Ising network of six spins with a uniform cavity mode

With Pauli matrices X, Y, Z, and no cut-off on the quanta, whose energy is the unit,
H = h + a†a + gV(a + a†), g = 0.3,
h = X₁ + X₂ + X₃ + X₄ + X₅ + X₆ + 0.5(Z₁Z₂ + Z₂Z₃ + Z₂Z₄ + Z₂Z₅ + Z₃Z₄ + Z₃Z₅ + Z₄Z₅ + Z₅Z₆),
V = Z₁ + Z₂ + Z₃ + Z₄ + Z₅ + Z₆.
Enclose the lowest energy E.

Bounds are rounded outwards (lower ones down, upper ones up). Gaps come from the printed numbers.

h has the lowest level −6.375. With |A|² = A†A, dropping |a + gV|² leaves h − 0.09V² ≥ −6.772, where
V² = 6 + 2(Z₁Z₂ + Z₁Z₃ + Z₁Z₄ + Z₁Z₅ + Z₁Z₆ + Z₂Z₃ + Z₂Z₄ + Z₂Z₅ + Z₂Z₆ + Z₃Z₄ + Z₃Z₅ + Z₃Z₆ + Z₄Z₅ + Z₄Z₆ + Z₅Z₆).
The bound ignores the commutators
C = [h, V] = −2i(Y₁ + Y₂ + Y₃ + Y₄ + Y₅ + Y₆),
D = [V, C] = −4(X₁ + X₂ + X₃ + X₄ + X₅ + X₆),
C†C = 24 + 8(Y₁Y₂ + Y₁Y₃ + Y₁Y₄ + Y₁Y₅ + Y₁Y₆ + Y₂Y₃ + Y₂Y₄ + Y₂Y₅ + Y₂Y₆ + Y₃Y₄ + Y₃Y₅ + Y₃Y₆ + Y₄Y₅ + Y₄Y₆ + Y₅Y₆).

Eigenstates have ⟨[H, Va]⟩ = ⟨(C − V)a − gV²⟩ = 0. Adding cg times this and its adjoint turns the square into |a + g(1 − c)V − gcC|², and leaves h − g²[(1 + c²)V² − c(1 − c)D + c²C†C]. Its lowest level, a lower bound on E for any c, is at least −6.615 at c = 0.1, −6.576 at 0.15, −6.563 at 0.2, −6.577 at 0.25 and −6.621 at 0.3 (near the best of eleven values tried, 20 ms in all). For c = 0.2 the operator is
h − 0.0936V² + 0.0144D − 0.0036C†C = −0.648 + 0.9424(X₁ + X₂ + X₃ + X₄ + X₅ + X₆) − 0.0288(Y₁Y₂ + Y₁Y₃ + Y₁Y₄ + Y₁Y₅ + Y₁Y₆ + Y₂Y₃ + Y₂Y₄ + Y₂Y₅ + Y₂Y₆ + Y₃Y₄ + Y₃Y₅ + Y₃Y₆ + Y₄Y₅ + Y₄Y₆ + Y₅Y₆) + 0.3128(Z₁Z₂ + Z₂Z₃ + Z₂Z₄ + Z₂Z₅ + Z₃Z₄ + Z₃Z₅ + Z₄Z₅ + Z₅Z₆) − 0.1872(Z₁Z₃ + Z₁Z₄ + Z₁Z₅ + Z₁Z₆ + Z₂Z₆ + Z₃Z₆ + Z₄Z₆).

The adiabatic bound works with the coordinate q = (a + a†)/2 instead. The zero-point energy of an oscillator of frequency κ gives a†a ≥ (1 − κ²)q² − (1 − κ)/2, and what is left can be minimized at each q. The lowest level of h + 0.6qV is concave in q, so it lies above its chords, and its slope is at most 3.6 in size. At q = 0, ±0.4, …, ±2.4 it is at least −6.375, −6.457, −6.697, −7.082, −7.596, −8.225, −8.959. With κ = 0.65 the worst piece is −6.375 − 0.205q + 0.5775q² − 0.175, at q ≈ 0.177, so E ≥ −6.569. A finer and wider grid gives −6.526 at κ = 0.7, and a coherent state at q = 0 gives E ≤ −6.374.

Ritz gives −6.467 with 1 quantum, −6.4808 with 2 and −6.483682 with 4. From below, E ≥ x if every 64×64 pivot Fₙ = h + n − x − (n + 1)g²VFₙ₊₁⁻¹V is positive, where a completed square shows Fₙ ≥ n/2 for large n. With that and Ritz at 23 quanta, E is in [−6.4837504, −6.4837503] (80 ms). Relative to the shift from h's level (≈ 0.109) the gaps are 264% (square), 73% (commutator) and 39% (adiabatic).

uncertified means | h | V² | D | C†C
lowest level at c = 0 | −6.31 | 5.10 | 23.17 | 28.29
at c = 0.2 | −6.34 | 4.77 | 23.03 | 30.15
Ritz state, with ⟨a†a⟩ ≈ 0.053 | −6.27 | 4.43 | 22.63 | 35.00

As g varies, with the lower bounds on the left:
g | square | commutator (c) | adiabatic (κ) | E | coherent state
0.075 | −6.397 | −6.386 (0.2) | −6.385 (0.98) | [−6.381, −6.380] | −6.374
0.15 | −6.465 | −6.417 (0.2) | −6.410 (0.93) | [−6.399, −6.398] | −6.374
0.225 | −6.585 | −6.473 (0.2) | −6.457 (0.85) | [−6.432, −6.431] | −6.374
0.3 | −6.772 | −6.563 (0.2) | −6.526 (0.7) | [−6.484, −6.483] | −6.374
0.45 | −7.533 | −6.999 (0.25) | −6.917 (0.15) | [−6.758, −6.757] | −6.458
0.6 | −10.436 | −10.240 (0.1) | −10.507 (0) | [−10.053, −10.052] | −9.995